Deep tunnelling of CD₃ in 3-acetylpyridine

The CD₃ group of 3-acetylpyridine (SMILES CC(=O)c1cccnc1), with the dihedral O–C–C–C(also bonded to H and N) near 180°, turns about its C–C bond. In cm⁻¹, on 2π-periodic functions,

H = −2.68 d²/dφ² + V, V = 573(1 − cos 3φ)/2 − 13(1 − cos 6φ)/2.

V was fitted to MP2/def2-TZVP energies along a relaxed scan, and F = 2.68 comes from the reduced moment of inertia; the rounded numbers define H.

The ground state, of energy E₀, has period 2π/3. The lowest level whose state gains a phase exp(2πi/3) over that angle lies higher by δ. Bound δ without subtracting two energies. All claims are about this model, not about experiment.

Bounds on E₀, δ and the integrals M and R are rounded outwards (lower ones down, upper ones up), but the tabulated q± and ψ± to the nearest. Ratios, percentages and bounds on δ come from the printed numbers.

Put θ = 3φ, let ψ be the ground state, and write M = ∫ψ² dθ and R = ∫ψ⁻² dθ over one period. Write the other state as fψ, with f(θ + 2π) = exp(2πi/3)f(θ). Then δ = min 24.12∫ψ²|f′|²/∫ψ²|f|². Over any period f changes by √3|f|, so by Cauchy–Schwarz 3|f|² ≤ R∫ψ²|f′|², and δ ≥ 72.36/(MR). Since 4·13 < 573, V rises all the way from θ = 0 to π, and ψ falls. Now try f = 1 + (exp(2πi/3) − 1)t, with t(θ) = R⁻¹∫₀^θ ψ⁻². It has |f|² = 1 − 3t(1 − t), and ψ²t ≤ θ/R up to π, so ∫ψ²|f|² ≥ M − 3π²/R and δ ≤ 72.36/(MR − 3π²).

A rough E₀ is enough. With c = cos θ, exp(2.2c) has local energy 156.7592 − 233.436c + 129.7408c² ≥ 51.7, which is Barta's lower bound. The state cos^8(θ/2) has ⟨c⟩ = 8/9 and energy 24.12·8²/60 + 573/18 − 13·17/(9·10) ≈ 25.73 + 31.83 − 2.46. So 51.7 ≤ E₀ ≤ 55.2.

Start at the barrier top with ψ = 1, ψ′ = 0, and follow ψ″ = qψ, q = (V − E₀)/24.12, into the well. By Sturm's comparison a larger q makes ψ larger. On 8 steps of 22.5°, use q₊ = (max V − 51.7)/24.12 or q₋ = (min V − 55.2)/24.12, with values of ψ± at each step's end:

θ | V | q₋ | q₊ | ψ₋ | ψ₊
180° to 157.5° | 573.0 to 549.3 | 20.48 | 21.61 | 3.04 | 3.18
157.5° to 135° | 549.3 to 482.6 | 17.72 | 20.63 | 16.0 | 18.7
135° to 112.5° | 482.6 to 385.0 | 13.68 | 17.86 | 72.9 | 102
112.5° to 90° | 385.0 to 273.5 | 9.051 | 13.82 | 263 | 467
90° to 67.5° | 273.5 to 165.8 | 4.584 | 9.196 | 717 | 1700
67.5° to 45° | 165.8 to 77.4 | 0.9210 | 4.729 | 1430 | 4680
45° to 22.5° | 77.4 to 19.9 | −1.463 | 1.066 | 2040 | 9450
22.5° to 0° | 19.9 to 0.0 | −2.289 | −1.318 | held | 13700

The first entries are cosh(4.526π/8) and cosh(4.649π/8). ψ₋ is held constant from the step on which it would turn down, since the true ψ keeps rising. Integrating exactly, M ≤ 2∫ψ₊² ≤ 1.59×10⁸ and R ≤ 2∫ψ₋⁻² ≤ 0.443, which already proves δ ≥ 1.02×10⁻⁶ cm⁻¹. The table refines the steps, and its starred rows use 54.919 ≤ E₀ ≤ 54.92, from 11 plane waves and a Schur complement.

steps | M | R | δ | upper/lower | time
8 | [6850000, 1.59×10⁸] | [0.430, 0.443] | [1.02×10⁻⁶, 2.46×10⁻⁵] | 24 | 2 ms
20 | [1.82×10⁷, 6.88×10⁷] | [0.4309, 0.4352] | [2.41×10⁻⁶, 9.23×10⁻⁶] | 3.8 | 2 ms
100 | [2.97×10⁷, 4.32×10⁷] | [0.4315, 0.4335] | [3.86×10⁻⁶, 5.65×10⁻⁶] | 1.46 | 8 ms
500 | [3.28×10⁷, 3.93×10⁷] | [0.4316, 0.4333] | [4.24×10⁻⁶, 5.12×10⁻⁶] | 1.21 | 40 ms
2500 | [3.34×10⁷, 3.86×10⁷] | [0.4317, 0.4333] | [4.32×10⁻⁶, 5.02×10⁻⁶] | 1.16 | 200 ms
2500* | [3.379×10⁷, 3.412×10⁷] | [0.433081, 0.433100] | [4.896×10⁻⁶, 4.945×10⁻⁶] | 1.010 | 200 ms
20000* | [3.3933×10⁷, 3.3976×10⁷] | [0.4330890, 0.4330918] | [4.9175×10⁻⁶, 4.9238×10⁻⁶] | 1.0013 | 1.4 s

At 2500 steps the rough E₀ accounts for 93% of ln(upper/lower). In the end E₀ is known to 0.001 cm⁻¹ and δ to 6.3×10⁻⁹, or 0.13% of itself; subtraction would need both levels to 11 digits (uncertified, it gives 4.9206×10⁻⁶). Half a tunnelling period of the CD₃ group in 3-acetylpyridine is about 3.4×10⁻⁶ s. Mathieu's deep-well formula 144.72·√(2/π)·s^(3/4)·exp(−4√s), with s = 573/24.12 ≈ 23.7562 and the term −13(1 − cos 6φ)/2 ignored, gives 4.24×10⁻⁶, or 0.862 times the lower bound.

Gaps and ratios use the printed bounds unless stated. Intermediate decimals and uncertified values are each rounded from full precision. The final bounds are the row with 20000 steps, and the worked staircase is the first row.